One proton and four neutrons in the 0f7/2 shell with J = 0 and J = 7 pairing: bounds on the lowest I = 3/2, T = 3/2 level

One proton and four neutrons occupy one j = 7/2 orbit, a finite basis of 16 states, as in the simplest model of ⁴⁵Sc on a ⁴⁰Ca core. In MeV,
H = −n₀ − 0.25 n₇,
where n_J counts the pairs of angular momentum J = 0, …, 7 (isospin 1 for even J, 0 for odd). Bound E, the lowest of the four levels with total spin I = 3/2 and isospin T = 3/2.

After allowing for any numerical error, bounds are rounded outwards (lower ones down, upper ones up). Gaps and percentages come from the printed numbers.

⟨H⟩ depends only on the mean n_J ≥ 0, so minimizing it under any conditions that every state obeys bounds E from below. There are 5·4/2 = 10 pairs, so E ≥ 10·(−1) = −10. Written as a sum over pairs, T² fixes Y = n₀ + n₂ + n₄ + n₆ at T(T + 1)/2 + 3·5·3/8 = 15/2. Likewise I² fixes X = 2 n₁ + 6 n₂ + 12 n₃ + 20 n₄ + 30 n₅ + 42 n₆ + 56 n₇ at I(I + 1) + 5·3·j(j + 1) = 15/4 + 945/4 = 240. These sum rules give −5.745, at n₀ = 215/42, n₆ = 50/21 and n₇ = 5/2.

The square of the rank-k multipole operator (k = 2, …, 7) can't be negative. Recoupled into pairs, it is G_k = 5 + 2 Σ R_k(J) n_J ≥ 0, with R_k(J) = −8(−1)^J{7/2 7/2 J; 7/2 7/2 k} (a 6j symbol). The isovector one (k ≥ 1) is G′_k = 15 + 2 (Σ_(J even) − 3 Σ_(J odd)) R_k(J) n_J ≥ 0. The SO(5) quasi-spin Casimir gives n₀ = [(5 − v)(17 − v)/4 + t(t + 1) − 15/4]/8 at seniority v and reduced isospin t. State counting allows (v, t) = (3, 3/2), (3, 1/2) and (5, 3/2), with n₀ = 7/8, 1/2 and 0, so n₀ ≤ 7/8.

Of these 14 inequalities the minimum violates six. Each step imposes the violated one that raises the bound most. Only the closest runners-up are named, and bounds come from the unrounded minima.
1. Imposing n₀ ≤ 7/8 gives E ≥ −1.500, at n₀ = 7/8, n₂ = 65/28, n₄ = 241/56 and n₇ = 5/2. In its place, G₇ (which was −5.2) would give −3.789, G₅ (which was −5.7) would give −3.984 and G₃ (which was −6.6) would give −4.305.
2. G′₁ = 15 − (126 n₀ − 354 n₁ + 102 n₂ − 234 n₃ + 46 n₄ − 18 n₅ − 42 n₆ + 294 n₇)/63 is −5.32 there. Imposing G′₁ ≥ 0 gives E ≥ −1.404, at n₀ = 7/8, n₁ ≈ 0.388, n₂ ≈ 0.826, n₄ ≈ 5.80 and n₇ ≈ 2.11.
3. G₅ = 5 − (6006 n₀ + 286 n₁ − 3146 n₂ + 78 n₃ + 2678 n₄ − 2178 n₅ + 742 n₆ − 98 n₇)/3003 is −1.0 there. Imposing G₅ ≥ 0 gains nothing, but moves the minimum to n₀ = 7/8, n₁ ≈ 0.388, n₂ ≈ 1.26, n₄ ≈ 5.09, n₆ ≈ 0.277 and n₇ ≈ 2.11.
Now all 14 hold. The linear program's multipliers give a certificate, in which no term after the first is negative in this sector. Using Σ n_J = 10,
H = −4849/3456 + (5/108) n₃ + (7/54) n₅ + (7/8 − n₀) + (7/384) G′₁ + (59/432) (Y − 15/2) − (1/864) (X − 240) ≥ −4849/3456.
Leaving out one group at a time, the linear program falls to −2.651 without seniority and to −1.500 without the G′_k, and can spare the even-rank G_k or the odd-rank G_k.

Trial states in this sector bound E from above. One of greatest G₂, with n_J ≈ 0.31, 0.59, 2.55, 0.25, 2.39, 0.57, 2.25, 1.09, gives E ≤ −0.582. The best I = 3/2, T = 3/2 vector in 49 determinants (30 ms), with n_J ≈ 0.87, 0.03, 1.34, 1.08, 3.19, 0.42, 2.10, 0.97, gives E ≤ −1.112. The best vector's excess of 0.292 MeV over −1.404 comes from the certificate's terms (multiplier times value in the unrounded state), led by (7/384)·9.95 for G′₁ (62%), (7/54)·0.424 for n₅ (19%) and (5/108)·1.08 for n₃ (17%).

For O of the form a†a†a† (T1) or a†a†a (T2), the three-body terms of O†O + OO† ≥ 0 cancel, which leaves 37 matrix conditions on the n_J, of size ≤ 8. Step 3 violates eight, above all T2 at rank 9/2 and isospin 1/2. That one implies −47 n₀ + 155 n₁ + 7 n₂ + 121 n₃ − 9 n₄ + 99 n₅ + 37 n₆ − 50 n₇ ≥ 0, where step 3 has −113, and this cut alone gains nothing. With all 37, a minimum (uncertified) has n_J ≈ 0.88, 0.51, 2.46, 0.21, 2.42, 0.00, 1.75, 1.79.
conditions | E ≥ | gap | time
sum rules | −5.745 | 793% | <1 ms
linear program | −1.404 | 50% | 2 ms
+ T1 | −1.404 | 50% | 20 ms
+ T2 | −1.322 | 36% | 60 ms
Gaps to the upper bound are shares of the 0.584 MeV of binding below −0.528, the mean energy of all T = 3/2 states. So −1.322 ≤ E ≤ −1.112 MeV, with the lower bound from the T2 row, whose own certificate isn't printed.

For 5 nucleons and I = 3/2, each isospin has its own value of Y, and so its own two lower bounds and upper bound:
T | levels | linear program | + T1, T2 | E ≤
1/2 | 6 | −1.99 | −1.92 | −1.71
3/2 | 4 | −1.41 | −1.33 | −1.11
5/2 | 1 | −0.25 | −0.25 | −0.24
This proves that T = 1/2 lies lowest, by at least 0.38 MeV.